Closed-form bounds for a C₁₄H₁₄ non-Kekulé diradical with one hexagon in the Hubbard model

The molecule is C₁₄H₁₄, with the SMILES [CH2]C(=C)C=CC=C1C=CC(=C)C([CH2])=C1. Its 14 carbons, numbered in that order, have one π orbital each, and the 14 bonds are 1–2–3, 4–5–…–11, 12–13, 2–4, 7–14, 10–12 and 12–14. The Hamiltonian is H = −t Σ hᵢⱼ + U Σ nᵢ↑nᵢ↓, where hᵢⱼ = Σσ (c†ᵢσ cⱼσ + h.c.) hops along a bond. Here t = 1 and U = 3, so energies are in units of t.

We bracket E₀, the lowest energy of this finite lattice model with 14 π electrons, from the bond graph and its spectrum. Working figures are rounded, while bounds come from interval arithmetic.

Bounds are rounded outwards (lower ones down, upper ones up), and working figures to the nearest. Gaps and percentages come from the printed bounds, and a percentage after “at least” is rounded down.

The graph is bipartite, with the eight atoms 1, 3, 4, 6, 8, 10, 13 and 14 on one sublattice and six on the other, so by Lieb's theorem the ground state has spin 1. Its adjacency matrix A has two zero eigenvalues, and the others are ±x, where y = x² solves y⁶ − 14y⁵ + 73y⁴ − 177y³ + 202y² − 94y + 9 = 0. So x = 2.27238, 1.92316, 1.59735, 1.20818, 1 and 0.35571. Dropping the repulsion gives E₀ ≥ −2Σx ≥ −16.714.

Langer and Mattis's bound splits H − 10.5 by spin, into two copies of Tσ + 0.75Σsᵢ(nᵢσ − ½), where Tσ is one spin's hopping and sᵢ = 2nᵢ,−σ − 1 = ±1 is conserved. With s the diagonal matrix of those signs, each is at least −½tr√(A² + 0.5625 − 0.75(As + sA)). Changing sign on one sublattice reverses only the last term, so by concavity it can be dropped:
E₀ ≥ 10.5 − tr√(A² + 0.5625) ≈ 10.5 − 2(2.3930 + 2.0642 + 1.7647 + 1.4220 + 1.2500 + 0.8301) − 2×0.75 = −10.4480, and the certified bound is E₀ ≥ −10.448.

Counting closed walks avoids the eigenvalues. From tr A² = 28, Jensen's inequality gives E₀ ≥ 10.5 − 14√(2 + 0.5625) ≥ −11.911. The graph has 14 bonds, 18 two-bond paths, 19 three-bond paths, four three-armed stars and one 6-cycle, so tr A⁴ = 2×14 + 4×18 = 100 and tr A⁶ = 2×14 + 12×18 + 6×19 + 12×4 + 12×1 = 418. The Gauss rule with these moments of y = x² has nodes at the roots of 154y² − 763y + 426, 0.6413 and 4.3132, with weights 8.8197 and 5.1803. It can only overestimate √(y + 0.5625), whose fourth derivative is negative, so E₀ ≥ −10.616, which recovers 89% of the 1.463 that Jensen lost.

For upper bounds, let the two spins fill the negative levels of −A with opposite staggered potentials ±Δ. At Δ = 1, with ω = √(x² + Δ²), each eigenvalue ±x contributes −x²/ω to the hopping energy and Δ/ω to the total staggered moment.

x | eigenvalues | ω | x²/ω | Δ/ω
2.27238 | 2 | 2.48268 | 2.07989 | 0.40279
1.92316 | 2 | 2.16761 | 1.70628 | 0.46134
1.59735 | 2 | 1.88455 | 1.35392 | 0.53063
1.20818 | 2 | 1.56834 | 0.93073 | 0.63762
1.00000 | 2 | 1.41421 | 0.70711 | 0.70711
0.35571 | 2 | 1.06138 | 0.11921 | 0.94217
0.00000 | 2 | 1.00000 | 0.00000 | 1.00000

The hopping energy is −13.79428, and the moment per atom is m = 0.668809. Each atom's double occupancy is (1 − mᵢ²)/4, and uneven moments only lower the total, so this spin-density wave's repulsion is at most 10.5(1 − m²) ≈ 5.80329, and E₀ ≤ −7.990. A self-consistent unrestricted determinant reaches −8.123, with |n↑ − n↓| = 0.82 (1, 3), 0.81 (11, 13), 0.66 (4), 0.65 (6), 0.64 (14), 0.61 (5, 8, 9), 0.50 (2, 10, 12) and 0.49 (7) on the atoms in brackets.

A product of singlets puts the six-electron ground state on the hexagon {7, 8, 9, 10, 12, 14} (at most −4.4333) and the two-electron one on 2–4 and 5–6 (1.5 − √6.25 = −1.0000 each), and leaves one electron on each of atoms 1, 3, 11 and 13. The other six bonds average to zero, so E₀ ≤ −6.433.

With the unrestricted determinant, −10.448 ≤ E₀ ≤ −8.123, a gap of 29% of that state's binding energy from separate atoms. A matrix-product state of bond dimension 200 reaches −9.254, so at least 48% of that gap is on the upper side. The ground state is also a trial state at any other U′, with energy E₀ + (U′ − 3)D, where D = Σ⟨nᵢ↑nᵢ↓⟩. Langer and Mattis's bound is −14.084 at U′ = 1 and −6.532 at U′ = 7, so (−6.532 + 9.254)/4 ≤ D ≤ (−9.254 + 14.084)/2. The mean double occupancy D/14 therefore lies between 0.048 and 0.173.